Which occupied and virtual blocks of T1 and T2 matter: the π electrons of the phenoxy radical with its O–C2 bond stretched to 1.75 Å

The phenoxy radical (C₆H₅O, SMILES [O]c1ccccc1, with its heavy atoms numbered from the left), with its O–C2 bond stretched from 1.24 to 1.75 Å. Bond lengths in Å: C2–C3, C2–C7 1.45; C3–C4, C6–C7 1.37; C4–C5, C5–C6 1.40. We keep 7 electrons in 7 delocalized ROHF/6-31G orbitals of the doublet, named by their main parts, and freeze the other 42. Filled in the mean field: 1 = p(C2) + p(C3) + p(C4) + p(C5) + p(C6) + p(C7), 2 = p(C3) + p(C4) − p(C6) − p(C7), 3 = p(C2) + p(C3) − p(C4) − p(C5) − p(C6) + p(C7). Half filled: 4 = p(O). Empty: 5 = p(C2) − p(C3) − p(C4) + p(C5) − p(C6) − p(C7), 6 = p(C3) − p(C4) + p(C6) − p(C7), 7 = p(C2) − p(C3) + p(C4) − p(C5) + p(C6) − p(C7).

H = Σ h_pq E_pq + ½ Σ (pq|rs)(E_pq E_rs − δ_qr E_ps), where E_pq = a_p†a_q + b_p†b_q, and a and b annihilate up and down electrons. Our bounds are for this finite model, defined by these rounded integrals, with h_pq = h_qp, (pq|rs) = (qp|rs) = (rs|pq) and all others zero. Repulsion integrals under 10 were replaced by their mean field. All energies are in millihartree.
h11 = −2016, h22 = −1869, h33 = −1896, h44 = −1646, h55 = −1681, h66 = −1628, h77 = −1477, h13 = −54, h14 = −5, h15 = −18, h26 = −28, h34 = 11, h35 = −43, h37 = −16, h45 = −20, h57 = −52
(11|11) = 303, (11|22) = 300, (11|33) = 296, (11|44) = 172, (11|55) = 306, (11|66) = 308, (11|77) = 310, (22|22) = 321, (22|33) = 269, (22|44) = 156, (22|55) = 282, (22|66) = 329, (22|77) = 311, (33|33) = 318, (33|44) = 194, (33|55) = 326, (33|66) = 279, (33|77) = 305, (44|44) = 791, (44|55) = 194, (44|66) = 160, (44|77) = 168, (55|55) = 346, (55|66) = 292, (55|77) = 322, (66|66) = 348, (66|77) = 328, (77|77) = 335
(12|12) = 89, (13|13) = 85, (15|15) = 48, (16|16) = 47, (17|17) = 36, (23|23) = 21, (25|25) = 48, (26|26) = 80, (27|27) = 48, (35|35) = 84, (36|36) = 45, (37|37) = 45, (56|56) = 26, (57|57) = 103, (67|67) = 112
(11|34) = −15, (22|14) = −10, (22|15) = −33, (22|34) = −15, (22|37) = −30, (22|45) = 10, (33|15) = 35, (33|34) = −14, (33|37) = 32, (44|13) = 54, (44|14) = 25, (44|15) = 17, (44|26) = 28, (44|34) = 64, (44|35) = 43, (44|37) = 15, (44|45) = −52, (44|47) = −24, (44|57) = 52, (55|15) = 34, (55|34) = −15, (55|37) = 35, (66|14) = −10, (66|15) = −34, (66|34) = −16, (66|37) = −34, (66|45) = 10, (77|13) = −14, (77|26) = −10, (77|34) = −17, (77|45) = 10, (77|57) = −15
(12|25) = −63, (12|36) = 61, (12|46) = −11, (12|67) = −96, (13|26) = 61, (13|35) = 66, (13|57) = 89, (15|37) = 45, (16|23) = 31, (16|27) = −46, (16|56) = −33, (17|26) = −37, (17|35) = 34, (23|27) = −30, (23|56) = −20, (25|36) = −42, (25|67) = 70, (26|35) = 14, (26|57) = 68, (27|56) = 34, (35|45) = −11, (35|57) = 71, (36|67) = −68, (46|67) = 12

We want the energy E of the lowest doublet to within 1, using only some blocks of the three-index conditions. A block takes each factor from one class of the mean field's orbitals: occupied (o), {1,2,3}; singly occupied (s), {4}; virtual (v), {5,6,7}. The variational 2-RDM (two-electron reduced density matrix) lower bound, or bootstrap, is a semidefinite program. Its unknowns are the one- and two-body moments (expectation values), and it minimizes ⟨H⟩ under conditions that the true state meets. The moments that it finds, the minimizer, need not be those of any state. They can be taken real, and averaged over spin rotations and the changes of orbitals' signs that leave H unchanged. For an open shell, averaging over rotations makes the program smaller but the bound weaker. We start with the sum rules ⟨N⟩ = 7, ⟨E_pq N⟩ = 7⟨E_pq⟩ and ⟨S²⟩ = ¾, and with ⟨O†O⟩ ≥ 0 for every O that removes two electrons (the P condition), adds two (Q) or moves one (G). At each step we try further conditions, shortlist them, and from that list keep the cheapest that meets the target, or else the cheapest that gains at least half as much as the best. A new block can be a matrix of its own, or share one with other blocks, which adds the entries between them. If it joins the last matrix that we kept, we count only the rise in cost.

For orbital 1, say, α1 = a1†a1, β1 = b1†b1, α1′ = 1 − α1, n1 = E11, m1 = 2 − n1, q1 = n1 − 1, S1 is its spin, and z1, s1 and d1 project on zero, single and double occupation. A configuration lists the number of electrons in each orbital. The upper bound comes from a trial state, here the lowest doublet eigenvector, at −8226.28. Its main configurations, with their weights rounded down, are 2221000 88.7%, 2111110 2.8%, 2201200 2.5%, 2021020 1.8%, 1211101 1.3%, 1121011 1.2%. Numbers are computed in floating point unless they are called proved. Proved bounds are rounded outwards. Unproved energies and gains can be off by 1 in their last digit, as we round them so that they add up. Working uses the printed numbers, an expectation value given without working uses the unrounded moments, and a 0 may be a small number rounded.

Step 1. P, Q and G give −8242.22, which leaves a gap of 15.94. We show a few of the moments, rounded, in units of 10⁻³. We mostly pick ones that differ a lot from the trial state's, or that a test below depends on.
moment | meaning | trial state | minimizer
m3n7 | holes in orbital 3 times electrons in orbital 7 | 22 | 72
n6n7 | electrons in orbital 6 times electrons in orbital 7 | 17 | 67
S2·S4 | spin correlation of orbital 2 and p(O) | 0 | 24
S3·S4 | spin correlation of orbital 3 and p(O) | 0 | −38
S4·S5 | spin correlation of p(O) and orbital 5 | 0 | −26
S4·S6 | spin correlation of p(O) and orbital 6 | 0 | 23
E61E72 | electrons from orbital 1 to orbital 6 and from orbital 2 to orbital 7 | 162 | 206
Against the trial state, the minimizer changes the terms of H that move no electrons by +19.2. Among the others, it saves most on moving two electrons from orbitals 1 and 2 to orbitals 6 and 7 (−6.0), then two electrons from orbitals 1 and 3 to orbitals 5 and 7 (−4.2), then two electrons from orbitals 2 and 3 to orbitals 5 and 6 (−3.9).

To find the numbered tests, we scan thousands of simple three-index inequalities at the minimizer, and pick a few that it breaks, favouring short ones with a large estimated gain.

Erdahl's T1 condition is ⟨O†O + OO†⟩ ≥ 0 for any sum O of products of three annihilators. The three-body terms cancel.
(1) This tests the spins and occupations of orbitals 2, 4 and 6 with the T1 operators u = a2b4a6, v = b2a4a6 and w = a2a4b6, writing (u,v) for ⟨u†v + vu†⟩.
(u,u) = ⟨α2β4α6 + α2′β4′α6′⟩ = ⟨¼ m2 + ¼ n6 − ¼ m2q4 − ¼ m2n6 + ¼ q4n6 − ⅓ S2·S4 + ⅓ S2·S6 − ⅓ S4·S6⟩ = ¼(111) + ¼(108) − ¼(8) − ¼(161) + ¼(1) − ⅓(24) + ⅓(8) − ⅓(23) = −0.25, which is already impossible
(v,v) = ⟨β2α4α6 + β2′α4′α6′⟩ = ⟨¼ m2 + ¼ n6 − ¼ m2q4 − ¼ m2n6 + ¼ q4n6 − ⅓ S2·S4 − ⅓ S2·S6 + ⅓ S4·S6⟩ = ¼(111) + ¼(108) − ¼(8) − ¼(161) + ¼(1) − ⅓(24) − ⅓(8) + ⅓(23) = 9.75
(w,w) = ⟨α2α4β6 + α2′α4′β6′⟩ = ⟨¼ m2 + ¼ n6 − ¼ m2q4 − ¼ m2n6 + ¼ q4n6 + ⅓ S2·S4 − ⅓ S2·S6 − ⅓ S4·S6⟩ = ¼(111) + ¼(108) − ¼(8) − ¼(161) + ¼(1) + ⅓(24) − ⅓(8) − ⅓(23) ≈ 10.4
(u,v) = ⟨−a2†b4†b2a4⟩ = ⟨⅔ S2·S4⟩ = ⅔(24) = 16
(u,w) = ⟨−a4†b6†b4a6⟩ = ⟨⅔ S4·S6⟩ = ⅔(23) ≈ 15.3
(v,w) = ⟨−a2†b6†b2a6⟩ = ⟨⅔ S2·S6⟩ = ⅔(8) ≈ 5.3
For O = 3u − 2v − w, (O,O) = 9(−0.25) + 4(9.75) + 10.4 − 12(16) − 6(15.3) + 4(5.3) ≈ −215, which is impossible. The trial state gives 205.

T2 is like T1, but for products of a creator followed by two annihilators.
(2) This tests the amplitude for moving a pair from orbital 6 to orbital 7 with the T2 operators u = b6†a3a7, v = b5†a2a7 and w = b7†a3a6.
(u,u) = ⟨α3β6′α7 + α3′β6α7′⟩ = ⟨½ n7 + ¼ m3n6 − ¼ m3n7 − ¼ n6n7 + ⅓ S3·S6 + ⅓ S3·S7 + ⅓ S6·S7⟩ = ½(52) + ¼(58) − ¼(72) − ¼(67) + ⅓(−23) + ⅓(−6) + ⅓(−8) ≈ −6.6, which is already impossible
(v,v) = ⟨α2β5′α7 + α2′β5α7′⟩ = ⟨½ n7 + ¼ m2n5 − ¼ m2n7 − ¼ n5n7 + ⅓ S2·S5 + ⅓ S2·S7 + ⅓ S5·S7⟩ = ½(52) + ¼(61) − ¼(78) − ¼(58) + ⅓(−23) + ⅓(−7) + ⅓(−9) = −5.75, which is already impossible
(w,w) = ⟨α3α6β7′ + α3′α6′β7⟩ = ⟨½ n6 − ¼ m3n6 + ¼ m3n7 − ¼ n6n7 + ⅓ S3·S6 + ⅓ S3·S7 + ⅓ S6·S7⟩ = ½(108) − ¼(58) + ¼(72) − ¼(67) + ⅓(−23) + ⅓(−6) + ⅓(−8) ≈ 28.4
(u,v) = ⟨−a2†b6†b5a3⟩ = ⟨−⅓ E23E65 − ⅙ E63E25⟩ = −⅓(31) − ⅙(−33) ≈ −4.8
(u,w) = ⟨−a7†b7†b6a6⟩ = ⟨−½ E76²⟩ = −½(21) = −10.5
(v,w) = 0
For O = 3u + 2v + w, (O,O) = 9(−6.6) + 4(−5.75) + 28.4 + 12(−4.8) + 6(−10.5) + 4(0) ≈ −175, which is impossible. The trial state gives 65.

A condition's cost is its number of Lagrange multipliers: one for an equation or inequality, and r(r + 1)/2 for each spin block with r rows, which makes 3724 for P, Q and G. Its least eigenvalue is that of its matrix at the current minimizer, in the moments' units, with a row for each distinct product of operators. Its gain is the rise in the bound when we add it and solve again.
condition | cost | least eigenvalue | gain
T1 on ooo | 37 | 889 | 0.00
T1 on oos | 51 | 424 | 0.00
T1 on oov | 423 | −9.1 | 2.45
T1 on oss | 6 | 1.3 | 0.00
T1 on osv | 216 | −21 | 1.16
T1 on ovv | 423 | −10 | 2.08
T1 on ssv | 6 | 3.4 | 0.00
T1 on svv | 51 | 428 | 0.00
T1 on vvv | 37 | 888 | 0.00
T2 on o†oo | 423 | 0.40 | 0.00
T2 on o†os | 216 | −17 | 0.35
T2 on o†ov | 1863 | −17 | 2.78
T2 on o†ss | 6 | 1.7 | 0.00
T2 on o†sv | 216 | 429 | 0.00
T2 on o†vv | 423 | 877 | 0.00
T2 on s†oo | 51 | 428 | 0.00
T2 on s†os | 27 | 463 | 0.00
T2 on s†ov | 216 | −18 | 0.94
T2 on s†ss | 1 | 501 | 0.00
T2 on s†sv | 27 | 465 | 0.00
T2 on s†vv | 51 | 428 | 0.00
T2 on v†oo | 423 | 877 | 0.00
T2 on v†os | 216 | 427 | 0.00
T2 on v†ov | 1863 | −16 | 2.63
T2 on v†ss | 6 | 4.3 | 0.00
T2 on v†sv | 216 | −15 | 0.18
T2 on v†vv | 423 | 0.01 | 0.00
We keep T1 on oov, and the gap falls to 13.49.

Step 2.
moment | meaning | trial state | minimizer
m2q4 | holes in orbital 2 times excess electrons in p(O) | 0 | 21
S3·S4 | spin correlation of orbital 3 and p(O) | 0 | −52
S4·S6 | spin correlation of p(O) and orbital 6 | 0 | 21
E41E34 | electrons from orbital 1 to p(O) and from p(O) to orbital 3 | 0 | 44
E71E62 | electrons from orbital 1 to orbital 7 and from orbital 2 to orbital 6 | 62 | 100

(3) This tests the amplitude for moving an electron from orbital 1 to orbital 3 with the T2 operators u = b3†a3a4, v = b1†a3a4 and w = b3†a1a4.
(u,u) = ⟨α3β3′α4 + α3′β3α4′⟩ = ⟨½ m3 − z3 + ⅔ S3·S4⟩ = ½(115) − 38 + ⅔(−52) ≈ −15.2, which is already impossible
(v,v) = ⟨β1′α3α4 + β1α3′α4′⟩ = ⟨¼ m1 + ¼ m3 − ¼ m1m3 + ¼ m1q4 − ¼ m3q4 + ⅓ S1·S3 + ⅓ S1·S4 + ⅓ S3·S4⟩ = ¼(53) + ¼(115) − ¼(64) + ¼(4) − ¼(14) + ⅓(−9) + ⅓(4) + ⅓(−52) = 4.5
(w,w) = ⟨α1β3′α4 + α1′β3α4′⟩ = ⟨¼ m1 + ¼ m3 − ¼ m1m3 − ¼ m1q4 + ¼ m3q4 + ⅓ S1·S3 + ⅓ S1·S4 + ⅓ S3·S4⟩ = ¼(53) + ¼(115) − ¼(64) − ¼(4) + ¼(14) + ⅓(−9) + ⅓(4) + ⅓(−52) = 9.5
(u,v) = ⟨b3†b1α3′ − b3†b1α4⟩ = ⟨−⅓ E31 + ½ m3E31 − ⅓ E31q4 − ⅙ E41E34⟩ = −⅓(1) + ½(1) − ⅓(−4) − ⅙(44) ≈ −5.8
(u,w) = ⟨−a3†a1 + a3†a1β3′ + a3†a1α4⟩ = ⟨−⅓ E31 + ½ m3E31 + ⅙ E31q4 − ⅙ E41E34⟩ = −⅓(1) + ½(1) + ⅙(−4) − ⅙(44) ≈ −7.8
(v,w) = ⟨−a3†b3†b1a1⟩ = ⟨−½ E31²⟩ = −½(25) = −12.5
For O = 2u + v + w, (O,O) = 4(−15.2) + 4.5 + 9.5 + 4(−5.8) + 4(−7.8) + 2(−12.5) ≈ −126, which is impossible. The trial state gives 125.

(4) This tests a diagonal element of T1 on orbital 2 and p(O), with u = a2a4b4.
(u,u) = ⟨α2α4β4 + α2′α4′β4′⟩ = ⟨½ + ½ q4 − ½ s4 − ½ m2q4⟩ = 500 + ½(−4) − ½(989) − ½(21) = −7, which is impossible. The trial state gives 0.5.

From here on we list a block on its own only if its least eigenvalue is negative, and among the six lowest for single blocks. We try only a few shared matrices: up to five that add a block to the last matrix that we kept and, from step 3, up to two that pair new blocks of the other type, T1 or T2. Where there are more to choose from, we compare their least eigenvalues, and favour low ones. We solve with 31 conditions, and list 11.
condition | cost | least eigenvalue | gain
T1 on osv | 216 | −18 | 0.85
T1 on ovv | 423 | −9.2 | 1.41
T2 on o†os | 216 | −25 | 0.40
T2 on o†ov | 1863 | −11 | 1.60
T2 on s†ov | 216 | −15 | 0.70
T2 on v†sv | 216 | −12 | 0.16
T1 on oov and oss in one matrix | 87 | −7.3 | 0.34
T1 on oov and osv in one matrix | 783 | −19 | 1.54
T1 on oov and ovv in one matrix | 1233 | −11 | 2.97
T1 on oov and svv in one matrix | 321 | −0.37 | 0.03
T1 on oov and vvv in one matrix | 262 | −7.4 | 1.77
We keep T1 on oov and vvv in one matrix, and the gap falls to 11.72.

Step 3. The unit is now 10⁻⁴.
moment | meaning | trial state | minimizer
m3q4 | holes in orbital 3 times excess electrons in p(O) | −1 | 136
S2·S4 | spin correlation of orbital 2 and p(O) | 4 | 217
S3·S4 | spin correlation of orbital 3 and p(O) | −5 | −518
S4·S6 | spin correlation of p(O) and orbital 6 | 4 | 200
E43 | an electron from orbital 3 to p(O) | 9 | 130

(5) This tests the amplitude for moving two electrons from orbitals 2 and 6 to orbitals 1 and 7 with the T2 operators u = E42a6, v = E46a2 and w = E47a1.
(u,u) = ⟨½ m2 + ½ n6 + ½ m2q4 − ½ m2n6 − ½ q4n6 − 2 S2·S4⟩ = −41, which is already impossible
(v,v) = ⟨½ m2 + ½ n6 + ½ m2q4 − ½ m2n6 − ½ q4n6 − 2 S4·S6⟩ = −6, which is already impossible
(w,w) = ⟨½ m1 + ½ n7 + ½ m1q4 − ½ m1n7 − ½ q4n7 − 2 S4·S7⟩ = 97
(u,v) = ⟨−¼ m2 − ¼ n6 − ¼ m2q4 + ¼ m2n6 + ¼ q4n6 + S2·S4 − S2·S6 + S4·S6⟩ = 163
(u,w) = ⟨½ E72E16⟩ = −107
(v,w) = ⟨½ E12E76⟩ = 145
For O = u − v + w, (O,O) = −41 + (−6) + 97 − 2(163) + 2(−107) − 2(145) = −780, which is impossible. The trial state gives 797.

(6) This tests the amplitude for moving an electron from p(O) to orbital 5 with the T1 operators u = a3a4b4, v = a3b4a5 and w = b3a4a5.
(u,u) = ⟨α3α4β4 + α3′α4′β4′⟩ = ⟨½ + ½ q4 − ½ s4 − ½ m3q4⟩ = −33, which is already impossible
(v,v) = ⟨α3β4α5 + α3′β4′α5′⟩ = ⟨¼ m3 + ¼ n5 − ¼ m3q4 − ¼ m3n5 + ¼ q4n5 − ⅓ S3·S4 + ⅓ S3·S5 − ⅓ S4·S5⟩ = 355
(w,w) = ⟨β3α4α5 + β3′α4′α5′⟩ = ⟨¼ m3 + ¼ n5 − ¼ m3q4 − ¼ m3n5 + ¼ q4n5 − ⅓ S3·S4 − ⅓ S3·S5 + ⅓ S4·S5⟩ = 289
(u,v) = ⟨a5†a4α3′ − a5†a4β4⟩ = ⟨−½ E54 + ½ E54m4 + ⅙ E54m3 + ⅙ E53E34⟩ = −75
(u,w) = ⟨−a5†b3†b4a3⟩ = ⟨⅙ E54m3 − ⅓ E53E34⟩ = −5
(v,w) = ⟨−a3†b4†b3a4⟩ = ⟨⅔ S3·S4⟩ = −345
For O = 3u + 2v + 2w, (O,O) = 9(−33) + 4(355) + 4(289) + 12(−75) + 12(−5) + 8(−345) = −1441, which is impossible. The trial state gives 1030.

We solve with 32 conditions, and list 13.
condition | cost | least eigenvalue | gain
T1 on osv | 216 | −166 | 0.68
T1 on ovv | 423 | −67 | 1.17
T2 on o†os | 216 | −237 | 0.39
T2 on o†ov | 1863 | −81 | 1.33
T2 on s†ov | 216 | −138 | 0.53
T2 on v†sv | 216 | −71 | 0.05
T1 on oov, vvv and oss in one matrix | 111 | −62 | 0.25
T1 on oov, vvv and osv in one matrix | 936 | −179 | 1.38
T1 on oov, vvv and ovv in one matrix | 1458 | −91 | 3.45
T1 on oov, vvv and ssv in one matrix | 111 | −6.5 | 0.03
T1 on oov, vvv and svv in one matrix | 396 | −3.2 | 0.03
T2 on o†os and v†sv in one matrix | 837 | −260 | 0.86
T2 on o†os and o†ov in one matrix | 3294 | −242 | 1.87
We keep T1 on oov, vvv and ovv in one matrix, and the gap falls to 8.27.

Step 4.
moment | meaning | trial state | minimizer
S2·S4 | spin correlation of orbital 2 and p(O) | 4 | 253
S3·S4 | spin correlation of orbital 3 and p(O) | −5 | −327
S4·S6 | spin correlation of p(O) and orbital 6 | 4 | 233
E43 | an electron from orbital 3 to p(O) | 9 | −29
E52E63 | electrons from orbital 2 to orbital 5 and from orbital 3 to orbital 6 | 3304 | 3611
Against the trial state, the minimizer changes the terms of H that move no electrons by +18.5. Among the others, it saves most on moving two electrons from orbitals 2 and 3 to orbitals 5 and 6 (−3.3), then an electron from orbital 3 to p(O) (−3.1), then an electron from p(O) to orbital 5 (−2.6).

(7) This tests the spins and occupations of orbitals 2, 4 and 6 with the T2 operators u = a4†a2a6, v = b4†b2a6 and w = b4†a2b6.
(u,u) = ⟨α2α4′α6 + α2′α4α6′⟩ = ⟨¼ m2 + ¼ n6 + ¼ m2q4 − ¼ m2n6 − ¼ q4n6 − ⅓ S2·S4 + ⅓ S2·S6 − ⅓ S4·S6⟩ = 41
(v,v) = ⟨β2β4′α6 + β2′β4α6′⟩ = ⟨¼ m2 + ¼ n6 + ¼ m2q4 − ¼ m2n6 − ¼ q4n6 − ⅓ S2·S4 − ⅓ S2·S6 + ⅓ S4·S6⟩ = 150
(w,w) = ⟨α2β4′β6 + α2′β4β6′⟩ = ⟨¼ m2 + ¼ n6 + ¼ m2q4 − ¼ m2n6 − ¼ q4n6 + ⅓ S2·S4 − ⅓ S2·S6 − ⅓ S4·S6⟩ = 163
(u,v) = ⟨a2†b4†b2a4⟩ = ⟨−⅔ S2·S4⟩ = −169
(u,w) = ⟨a4†b6†b4a6⟩ = ⟨−⅔ S4·S6⟩ = −155
(v,w) = ⟨−a2†b6†b2a6⟩ = ⟨⅔ S2·S6⟩ = 47
For O = 3u + 2v + w, (O,O) = 9(41) + 4(150) + 163 + 12(−169) + 6(−155) + 4(47) = −1638, which is impossible. The trial state gives 2050.

We solve with 31 conditions, and list 13.
condition | cost | least eigenvalue | gain
T1 on osv | 216 | −168 | 0.65
T2 on o†oo | 423 | −4.6 | 0.01
T2 on o†os | 216 | −129 | 0.32
T2 on o†ov | 1863 | −28 | 0.24
T2 on s†ov | 216 | −149 | 0.58
T2 on v†sv | 216 | −92 | 0.11
T1 on oov, vvv, ovv and ooo in one matrix | 552 | −35 | 0.82
T1 on oov, vvv, ovv and oos in one matrix | 666 | −18 | 0.29
T1 on oov, vvv, ovv and osv in one matrix | 1503 | −180 | 2.20
T1 on oov, vvv, ovv and ssv in one matrix | 192 | −7.4 | 0.07
T1 on oov, vvv, ovv and svv in one matrix | 666 | −12 | 0.09
T2 on o†ov and s†ov in one matrix | 3294 | −168 | 1.00
T2 on s†ov and v†ov in one matrix | 3294 | −158 | 0.89
We keep T1 on oov, vvv, ovv and osv in one matrix, and the gap falls to 6.07.

Step 5.
moment | meaning | trial state | minimizer
z1 | orbital 1 empty | 59 | 104
S1·S3 | spin correlation of orbital 1 and orbital 3 | −94 | −113
S3·S4 | spin correlation of orbital 3 and p(O) | −5 | −83
S4·S5 | spin correlation of p(O) and orbital 5 | −4 | −111
E52E63 | electrons from orbital 2 to orbital 5 and from orbital 3 to orbital 6 | 3304 | 3595

(8) This tests the spins and occupations of orbitals 1, 2 and 3 with the T2 operators u = b1†a1a3, v = b2†a2a3 and w = b5†a3a5.
(u,u) = ⟨α1β1′α3 + α1′β1α3′⟩ = ⟨½ m1 − z1 + ⅔ S1·S3⟩ = ½(410) − 104 + ⅔(−113) ≈ 25.7
(v,v) = ⟨α2β2′α3 + α2′β2α3′⟩ = ⟨½ m2 − z2 + ⅔ S2·S3⟩ = ½(1077) − 275 + ⅔(−31) ≈ 243
(w,w) = ⟨α3α5β5′ + α3′α5′β5⟩ = ⟨½ n5 − d5 + ⅔ S3·S5⟩ = ½(1224) − 365 + ⅔(66) = 291
(u,v) = ⟨−a1†b2†b1a2⟩ = ⟨⅔ S1·S2⟩ = ⅔(−108) = −72
(u,w) = ⟨a1†b5†b1a5⟩ = ⟨−⅔ S1·S5⟩ = −⅔(−44) ≈ 29.3
(v,w) = ⟨a2†b5†b2a5⟩ = ⟨−⅔ S2·S5⟩ = −⅔(−225) = 150
For O = 6u + 3v − 2w, (O,O) = 36(25.7) + 9(243) + 4(291) + 36(−72) − 24(29.3) − 12(150) = −819, which is impossible. The trial state gives 958.

We solve with 30 conditions, and list 8.
condition | cost | least eigenvalue | gain
T2 on o†ov | 1863 | −17 | 0.15
T1 on oov, vvv, ovv, osv and ooo in one matrix | 705 | −26 | 0.77
T1 on oov, vvv, ovv, osv and oos in one matrix | 855 | −14 | 0.29
T1 on oov, vvv, ovv, osv and oss in one matrix | 246 | −52 | 0.44
T1 on oov, vvv, ovv, osv and ssv in one matrix | 246 | −17 | 0.08
T1 on oov, vvv, ovv, osv and svv in one matrix | 855 | −17 | 0.11
T2 on o†ov and v†oo in one matrix | 3987 | −29 | 0.35
T2 on o†ov and v†vv in one matrix | 3987 | −28 | 0.20
We keep T1 on oov, vvv, ovv, osv and oss in one matrix, and the gap falls to 5.63.

Step 6.
moment | meaning | trial state | minimizer
q4n7 | excess electrons in p(O) times electrons in orbital 7 | −1 | −45
S2·S4 | spin correlation of orbital 2 and p(O) | 4 | 80
S4·S5 | spin correlation of p(O) and orbital 5 | −4 | −142
E43n4 | an electron from orbital 3 to p(O), times electrons in p(O) | −55 | −184
E52E63 | electrons from orbital 2 to orbital 5 and from orbital 3 to orbital 6 | 3304 | 3597

(9) This tests the amplitude for moving an electron from orbital 3 to p(O) with the T1 operators u = a4b4a7, v = a3b4a7 and w = b3a4a7.
(u,u) = ⟨α4β4α7 + α4′β4′α7′⟩ = ⟨½ − ½ q4 − ½ s4 + ½ q4n7⟩ = 1
(v,v) = ⟨α3β4α7 + α3′β4′α7′⟩ = ⟨¼ m3 + ¼ n7 − ¼ m3q4 − ¼ m3n7 + ¼ q4n7 − ⅓ S3·S4 + ⅓ S3·S7 − ⅓ S4·S7⟩ = 310
(w,w) = ⟨β3α4α7 + β3′α4′α7′⟩ = ⟨¼ m3 + ¼ n7 − ¼ m3q4 − ¼ m3n7 + ¼ q4n7 − ⅓ S3·S4 − ⅓ S3·S7 + ⅓ S4·S7⟩ = 339
(u,v) = ⟨−a4†a3 + a4†a3β4 + a4†a3α7⟩ = ⟨−½ E43 + ½ E43n4 + ⅙ E43n7 − ⅙ E73E47⟩ = −62
(u,w) = ⟨b4†b3 − b4†b3α4 − b4†b3α7⟩ = ⟨½ E43 − ½ E43n4 − ⅓ E43n7 − ⅙ E73E47⟩ = 59
(v,w) = ⟨−a3†b4†b3a4⟩ = ⟨⅔ S3·S4⟩ = −40
For O = 6u + v − w, (O,O) = 36(1) + 310 + 339 + 12(−62) − 12(59) − 2(−40) = −687, which is impossible. The trial state gives 192.

We solve with 28 conditions, and list 8.
condition | cost | least eigenvalue | gain
T1 on ssv | 6 | −2.9 | 0.00
T2 on o†ov | 1863 | −16 | 0.14
T1 on oov, vvv, ovv, osv, oss and ooo in one matrix | 729 | −22 | 0.75
T1 on oov, vvv, ovv, osv, oss and oos in one matrix | 882 | −9.7 | 0.21
T1 on oov, vvv, ovv, osv, oss and ssv in one matrix | 255 | −25 | 0.24
T1 on oov, vvv, ovv, osv, oss and svv in one matrix | 882 | −17 | 0.21
T2 on o†ov and v†oo in one matrix | 3987 | −27 | 0.33
T2 on o†ov and v†vv in one matrix | 3987 | −25 | 0.19
We keep T1 on oov, vvv, ovv, osv, oss and ooo in one matrix, and the gap falls to 4.88.

Step 7.
moment | meaning | trial state | minimizer
S2·S4 | spin correlation of orbital 2 and p(O) | 4 | 83
S4·S5 | spin correlation of p(O) and orbital 5 | −4 | −122
E43n4 | an electron from orbital 3 to p(O), times electrons in p(O) | −55 | −224
E75q4 | an electron from orbital 5 to orbital 7, times excess electrons in p(O) | −1 | −17
E52E63 | electrons from orbital 2 to orbital 5 and from orbital 3 to orbital 6 | 3304 | 3554
Against the trial state, the minimizer changes the terms of H that move no electrons by +11.9. Among the others, it saves most on moving two electrons from orbitals 2 and 3 to orbitals 5 and 6 (−2.6), then an electron from orbital 3 to orbital 7 (−2.0), then an electron from orbital 1 to orbital 5 (−1.6).

(10) This tests the amplitude for moving an electron from orbital 3 to p(O) with the T1 operators u = a4b4a7, v = a4b4a5 and w = a3b4a7.
(u,u) = ⟨α4β4α7 + α4′β4′α7′⟩ = ⟨½ − ½ q4 − ½ s4 + ½ q4n7⟩ = 10
(v,v) = ⟨α4β4α5 + α4′β4′α5′⟩ = ⟨½ − ½ q4 − ½ s4 + ½ q4n5⟩ = 2
(w,w) = ⟨α3β4α7 + α3′β4′α7′⟩ = ⟨¼ m3 + ¼ n7 − ¼ m3q4 − ¼ m3n7 + ¼ q4n7 − ⅓ S3·S4 + ⅓ S3·S7 − ⅓ S4·S7⟩ = 315
(u,v) = ⟨−a7†a5 + a7†a5α4 + a7†a5β4⟩ = ⟨½ E75q4⟩ = −8
(u,w) = ⟨−a4†a3 + a4†a3β4 + a4†a3α7⟩ = ⟨−½ E43 + ½ E43n4 + ⅙ E43n7 − ⅙ E73E47⟩ = −63
(v,w) = ⟨a4†a5†a7a3⟩ = ⟨⅙ E43E57 − ⅙ E53E47⟩ = 4
For O = 5u + 4v + w, (O,O) = 25(10) + 16(2) + 315 + 40(−8) + 10(−63) + 8(4) = −321, which is impossible. The trial state gives 237.

We solve with 26 conditions, and list 6.
condition | cost | least eigenvalue | gain
T1 on ssv | 6 | −3.1 | 0.01
T1 on oov, vvv, ovv, osv, oss, ooo and oos in one matrix | 957 | −23 | 0.34
T1 on oov, vvv, ovv, osv, oss, ooo and ssv in one matrix | 279 | −17 | 0.19
T1 on oov, vvv, ovv, osv, oss, ooo and svv in one matrix | 957 | −17 | 0.21
T2 on o†vv and v†ov in one matrix | 3987 | −7.6 | 0.08
T2 on o†ov and v†oo in one matrix | 3987 | −7.1 | 0.04
The last addition has cut the gain of T2 on o†ov and v†oo in one matrix from 0.33 to 0.04. We keep T1 on oov, vvv, ovv, osv, oss, ooo and ssv in one matrix, and the gap falls to 4.69.

We stop here, at our limit of seven steps.

T2′ extends T2 by letting each of its two squares add its own single annihilators, on any of the same orbitals, to O.
These seven additions cost 4900, and fall short of the target. For comparison, P, Q and G would leave 4.16 with all of T1 at a cost of 6958, or 0.72 with all of T2′ at a cost of 74781.

For the member of the multiplet with Sz = S, which S₊ annihilates, instead of the average over rotations, P, Q and G alone would cost 10675 and leave an energy gap of 13.14.

For the conditions that we kept, the Lagrange multipliers write H as a constant plus terms with nonnegative expectation values (a sum-of-squares certificate, too long to print). Rounding them and the trial state, checking in exact arithmetic and rounding the result outwards proves −8230.97 ≤ E ≤ −8226.28.
Evaluating the certificate in the trial state shows where the remaining gap is, rounded so as to add up: 0.32 in P, 0.15 in Q, 1.95 in G and 2.27 in T1 on oov, vvv, ovv, osv, oss, ooo and ssv in one matrix.